Proving the ground-state spin of a six-site piece of the triangular lattice as the repulsion varies

The sites, with one orbital each, lie on a triangular grid:

 1   2   3
   4   5   6

The nine nearest-neighbour bonds are 1–2–3, 4–5–6, 1–4, 2–4, 2–5, 3–5 and 3–6. The Hamiltonian is H = −t Σ hᵢⱼ + U Σ nᵢ↑nᵢ↓, where hᵢⱼ = Σσ (c†ᵢσ cⱼσ + h.c.) hops along a bond. Here t = 1, so energies are in units of t.

E(S) is the finite model's lowest energy with six electrons and total spin S. Which spin is lowest at each point of 0.5 ≤ U ≤ 4?

Lower bounds are rounded down, intervals where the spin is proved are rounded inwards, and those that contain a crossing outwards. Percentages come from the printed intervals.

The one-electron levels are −3.182, −1.247, 0.445, 0.594, 1.588 and 1.802, so six free electrons close a shell below a gap of 0.149. Values on a grid prove nothing in between, but each E is a minimum of functions linear in U, and so is concave. It therefore lies above the chord through any two lower bounds, between their points, and below the straight line ⟨H(U)⟩ of any one trial state, whose slope is that state's number of doubly occupied sites. The lower bounds below come from verified Cholesky factorizations (the numbers of multiplets are 175 for S = 0 and 189 for S = 1; 0.4 s in all), and the lines from the lowest state at each point, rounded upwards.

U | E(0) ≥ | line above E(0) | E(1) ≥ | line above E(1) | other spins ≥
0.5 | −7.2294 | −7.936 + 1.4133U | −7.1627 | −7.8036 + 1.2819U | −4.5837
1 | −6.5530 | −7.8461 + 1.2933U | −6.5380 | −7.7543 + 1.2164U | −4.2012
1.2 | −6.2991 | −7.7942 + 1.2461U | −6.2975 | −7.7241 + 1.189U | −4.0537
1.25 | −6.2371 | −7.7798 + 1.2343U | −6.2382 | −7.7156 + 1.1821U | −4.0174
1.5 | −5.9359 | −7.6986 + 1.1753U | −5.9471 | −7.6666 + 1.1464U | −3.8391
2 | −5.3779 | −7.4908 + 1.0566U | −5.3926 | −7.5339 + 1.0707U | −3.5003
2.4 | −4.9744 | −7.281 + 0.9612U | −4.9772 | −7.39 + 1.0054U | −3.2477
2.5 | −4.8795 | −7.2229 + 0.9374U | −4.8776 | −7.3483 + 0.9884U | −3.1873
3 | −4.4401 | −6.9027 + 0.821U | −4.4054 | −7.1033 + 0.8994U | −2.9017
4 | −3.7264 | −6.1831 + 0.6142U | −3.6002 | −6.4405 + 0.7101U | −2.4146

The lines above E(0) from U = 3 and 4 meet at U ≈ 3.47969, at a height of −4.0459. The nearest rival chord, under E(1), is at −4.0192 there and clears both ends too, so S = 0 on that whole interval. Between U = 2.5 and 2.4, the chord under E(1) minus the line −7.2229 + 0.9374U above E(0) goes from 0.0018 to −0.00406, which gives S = 0 from 2.5 down to 2.470. Between U = 2.4 and 2.5, the chord under E(0) minus the line −7.39 + 1.0054U above E(1) goes from 0.00264 to −0.0030, which gives S = 1 from 2.4 up to 2.446. The points were chosen one at a time, each near the middle of a long stretch that was still open. Using every interval's chords and the lines from its two ends, they decide this much:

point added | proved | share of the range left open
0.5 and 4 | S = 0 on (0.5, 0.66) and (3.69, 4) | 87%
2 | S = 0 on (0.5, 0.78) and (3.56, 4); S = 1 on (1.92, 2.05) | 76%
3 | S = 0 on (0.5, 0.78) and (2.8, 4); S = 1 on (1.92, 2.1) | 53%
1.5 | S = 0 on (0.5, 0.83) and (2.8, 4); S = 1 on (1.43, 2.1) | 37%
2.5 | S = 0 on (0.5, 0.83) and (2.49, 4); S = 1 on (1.43, 2.19) | 26%
1 | S = 0 on (0.5, 1.13) and (2.49, 4); S = 1 on (1.38, 2.19) | 16%
2.4 | S = 0 on (0.5, 1.13) and (2.47, 4); S = 1 on (1.38, 2.44) | 8.0%
1.2 | S = 0 on (0.5, 1.217) and (2.47, 4); S = 1 on (1.284, 2.446) | 2.6%
1.25 | S = 0 on (0.5, 1.223) and (2.47, 4); S = 1 on (1.235, 2.446) | 1.0%

The singlet and the triplet cross somewhere in 1.223 ≤ U ≤ 1.235. At U = 1.25 their lines' slopes are 1.2343 and 1.1821, so raising U favours the triplet. The triplet and the singlet cross somewhere in 2.446 ≤ U ≤ 2.470. At U = 2.5 their lines' slopes are 0.9884 and 0.9374, so raising U favours the singlet.